Handy–Bessis bounds for the potential −0.5/r − 5r² + r⁴ (five dimensions, ℓ = 0)

A particle in five dimensions has H = ½p² + V(r), with V = −0.5/r − 5r² + r⁴ and ħ = m = 1. Its angular momentum is ℓ = 0. Bound the lowest level of this sector, E₀.

Bounds, including derived ones, are rounded outwards (lower ones down, upper ones up). Widths and widening factors come from the printed numbers.

The reduced radial function u obeys −0.5u″ + Uu = Eu, with U = r⁻² − 0.5r⁻¹ − 5r² + r⁴, and vanishes at the origin like r². The lowest state has no node, so μₜ = ∫rᵗ Gu dr, with G = r², are the moments of a positive measure. For a test function Gh, (H − E)Gh = GR with
  R = −0.5h″ − 2r⁻¹h′ + (r⁴ − 5r² − 0.5r⁻¹ − E)h.
At E = E₀, ∫GRu dr = 0. Taking h = rᵗ gives
  μₜ₊₄ − 5μₜ₊₂ − Eμₜ − 0.5μₜ₋₁ − 0.5t(t + 3)μₜ₋₂ = 0
With μ₀ = 1, in terms of E, μ₁, μ₋₁, μ₂ and μ₃,
  μ₄ = E + 0.5μ₋₁ + 5μ₂
  μ₅ = 0.5 + Eμ₁ + 2μ₋₁ + 5μ₃
  μ₆ = 5 + 5E + 0.5μ₁ + 2.5μ₋₁ + 25μ₂ + Eμ₂
  μ₇ = 2.5 + 9μ₁ + 5Eμ₁ + 10μ₋₁ + 0.5μ₂ + 25μ₃ + Eμ₃

Their Hankel matrix must be positive, also when weighted by r⁻¹. For instance,
  μ₂μ₄ − μ₃² = Eμ₂ + 5μ₂² + 0.5μ₂μ₋₁ − μ₃² ≥ 0
  μ₃μ₅ − μ₄² = −E² − 10Eμ₂ + 0.5μ₃ − Eμ₋₁ + Eμ₁μ₃ − 25μ₂² − 5μ₂μ₋₁ + 5μ₃² + 2μ₃μ₋₁ − 0.25μ₋₁² ≥ 0
Where that fails, some h has R > 0, which the integral above forbids at E₀. At E = −5.3,
  h = r² − 5.4r + 7.4
  h′ = 2r − 5.4
  h″ = 2
  R = r⁶ − 5.4r⁵ + 2.4r⁴ + 27r³ − 31.7r² − 29.12r + 36.92 + 7.1r⁻¹
R is positive for r > 0, with minimum 0.079 at r ≈ 1.63. As h > 0 too, the local energy E + R/h exceeds E, and E₀ > −5.3 (Barta).
At E = −2.4,
  h = r⁴ − 9r³ + 28r² − 33.3r + 10.1
  h′ = 4r³ − 27r² + 56r − 33.3
  h″ = 12r² − 54r + 56
  R = r⁸ − 9r⁷ + 23r⁶ + 11.7r⁵ − 127.5r⁴ + 144.4r³ + 7.2r² − 12.92r − 99.11 + 61.55r⁻¹
R is positive for r > 0, with minimum 0.14 at r ≈ 2.06. Here h changes sign at r ≈ 0.450 and 2.23. Kept only where h < 0, so that hR < 0, the test function is a trial state of energy below E, so E₀ < −2.4.
The table has the best bounds found as more moments are used, each with an exactly checked h. Diagonalization guides the search for E. The interval's width is relative to the first excitation energy in this sector, E₁ − E₀ ≈ 4.44.

moments up to | matrix size | E₀ | width | seconds
r⁴ | 3 | none | — | 0.02
r⁶ | 4 | ≥ −5.2 | — | 0.03
r⁸ | 5 | [−4.8, −2.8] | 0.45 | 0.04
r¹⁰ | 6 | [−4.17, −3.3] | 0.20 | 0.06
r¹² | 7 | [−4.04, −3.80] | 0.054 | 0.06
r¹⁴ | 8 | [−3.939, −3.870] | 0.016 | 0.07
r¹⁶ | 9 | [−3.920, −3.900] | 0.0045 | 0.09
r²⁰ | 11 | [−3.9100, −3.9086] | 3.2×10⁻⁴ | 0.1
r²⁴ | 13 | [−3.909309, −3.909224] | 1.9×10⁻⁵ | 0.2
r²⁸ | 15 | [−3.9092682, −3.9092634] | 1.1×10⁻⁶ | 0.3
r³² | 17 | [−3.90926593, −3.90926568] | 5.6×10⁻⁸ | 0.5

With moments up to r¹²: leaving out the matrix weighted by r⁻¹ widens the interval to [−4.7, −1.9], by a factor of 12. Any positive factor may multiply both the measure and the test function, which changes the recursion. With moments up to r¹², and factors scaled to the diagonalized state's size:

factor | E₀ | width
exp(−0.7r) | [−3.97, −3.71] | 0.059
exp(−2r) | [−4.09, −3.81] | 0.063
exp(−4r) | [−4.01, −3.54] | 0.11
exp(−0.2r²) | [−3.945, −3.79] | 0.035
exp(−0.5r²) | [−3.97, −3.873] | 0.022
exp(−1.3r²) | [−3.943, −3.885] | 0.013

With the factor exp(−1.3r²),
  R = −0.5h″ + (2.6r − 2r⁻¹)h′ + (r⁴ − 8.38r² + 6.5 − 0.5r⁻¹ − E)h
  μₜ₊₄ − 8.38μₜ₊₂ + [1.3(2t + 5) − E]μₜ − 0.5μₜ₋₁ − 0.5t(t + 3)μₜ₋₂ = 0
At E = −3.96,
  h = r⁸ − 10.5r⁷ + 44r⁶ − 98r⁵ + 132r⁴ − 109.8r³ + 57r² − 16.53r + 2.54
  h′ = 8r⁷ − 73.5r⁶ + 264r⁵ − 490r⁴ + 528r³ − 329.4r² + 114r − 16.53
  h″ = 56r⁶ − 441r⁵ + 1320r⁴ − 1960r³ + 1584r² − 658.8r + 114
  R = r¹² − 10.5r¹¹ + 35.62r¹⁰ − 10.01r⁹ − 205.46r⁸ + 410.01r⁷ + 58.73r⁶ − 1049.986r⁵ + 1139.4r⁴ + 27.5734r³ − 921.7652r² + 743.8182r − 250.1666 + 31.79r⁻¹
R is positive for r > 0, with minimum 0.0085 at r ≈ 0.828. Also h > 0, so E₀ > −3.96.
At E = −3.8,
  h = r⁶ − 6r⁵ + 13.5r⁴ − 16r³ + 10r² − 3.37r + 0.385
  h′ = 6r⁵ − 30r⁴ + 54r³ − 48r² + 20r − 3.37
  h″ = 30r⁴ − 120r³ + 162r² − 96r + 20
  R = r¹⁰ − 6r⁹ + 5.12r⁸ + 34.28r⁷ − 77.23r⁶ − 9.59r⁵ + 172.035r⁴ − 148.1094r³ − 29.2263r² + 95.527r − 44.3495 + 6.5475r⁻¹
R is positive for r > 0, with minimum 0.0039 at r ≈ 1.01. Here h changes sign at r ≈ 0.203 and 2.85, so E₀ < −3.8.

moments up to | E₀ with this factor | width | seconds
r⁴ | none | — | 0.02
r⁶ | [−5.5, 1.0] | 1.5 | 0.05
r⁸ | [−4.11, −2.7] | 0.32 | 0.04
r¹⁰ | [−4.10, −3.84] | 0.059 | 0.05
r¹² | [−3.943, −3.885] | 0.013 | 0.07
r¹⁴ | [−3.9112, −3.899] | 0.0027 | 0.08
r¹⁶ | [−3.9110, −3.90886] | 4.8×10⁻⁴ | 0.1
r²⁰ | [−3.909285, −3.909217] | 1.5×10⁻⁵ | 0.1
r²⁴ | [−3.90926620, −3.9092642] | 4.5×10⁻⁷ | 0.2
r²⁸ | [−3.90926585, −3.90926579] | 1.4×10⁻⁸ | 0.3

Let E* be the lowest level for ℓ = 1. With test functions r³ exp(−1.3r²) h,
  R = −0.5h″ + (2.6r − 3r⁻¹)h′ + (r⁴ − 8.38r² + 9.1 − 0.5r⁻¹ − E)h
  μₜ₊₄ − 8.38μₜ₊₂ + [1.3(2t + 7) − E]μₜ − 0.5μₜ₋₁ − 0.5t(t + 5)μₜ₋₂ = 0
  μ₄ = −9.1 + E + 0.5μ₋₁ + 8.38μ₂
  μ₅ = 0.5 − 11.7μ₁ + Eμ₁ + 3μ₋₁ + 8.38μ₃
  μ₆ = (−173145 + 20950E + 1250μ₁ + 10475μ₋₁ + 139811μ₂ + 2500Eμ₂)/2500
At E = −3.1,
  h = r⁶ − 12r⁵ + 52r⁴ − 100r³ + 103r² − 53.3r + 12.4
  h′ = 6r⁵ − 60r⁴ + 208r³ − 300r² + 206r − 53.3
  h″ = 30r⁴ − 240r³ + 624r² − 600r + 206
  R = r¹⁰ − 12r⁹ + 43.62r⁸ + 0.56r⁷ − 304.96r⁶ + 481.8r⁵ + 297.46r⁴ − 1279.346r³ + 802.288r² + 359.66r − 543.07 + 153.7r⁻¹
R is positive for r > 0, with minimum 0.070 at r ≈ 1.82. Also h > 0, so E* > −3.1.
At E = −2.88,
  h = r⁶ − 6r⁵ + 14r⁴ − 17.8r³ + 12.3r² − 4.8r + 0.636
  h′ = 6r⁵ − 30r⁴ + 56r³ − 53.4r² + 24.6r − 4.8
  h″ = 30r⁴ − 120r³ + 168r² − 106.8r + 24.6
  R = r¹⁰ − 6r⁹ + 5.62r⁸ + 32.48r⁷ − 77.44r⁶ − 6.016r⁵ + 180.882r⁴ − 168.86r³ − 37.11568r² + 137.466r − 76.08072 + 14.082r⁻¹
R is positive for r > 0, with minimum 0.0073 at r ≈ 1.61. Here h changes sign at r ≈ 0.231 and 2.75, so E* < −2.88.
Moments up to r²⁸ put E* in [−2.92139413, −2.92139410], and E* − E₀ in [0.98787166, 0.98787175].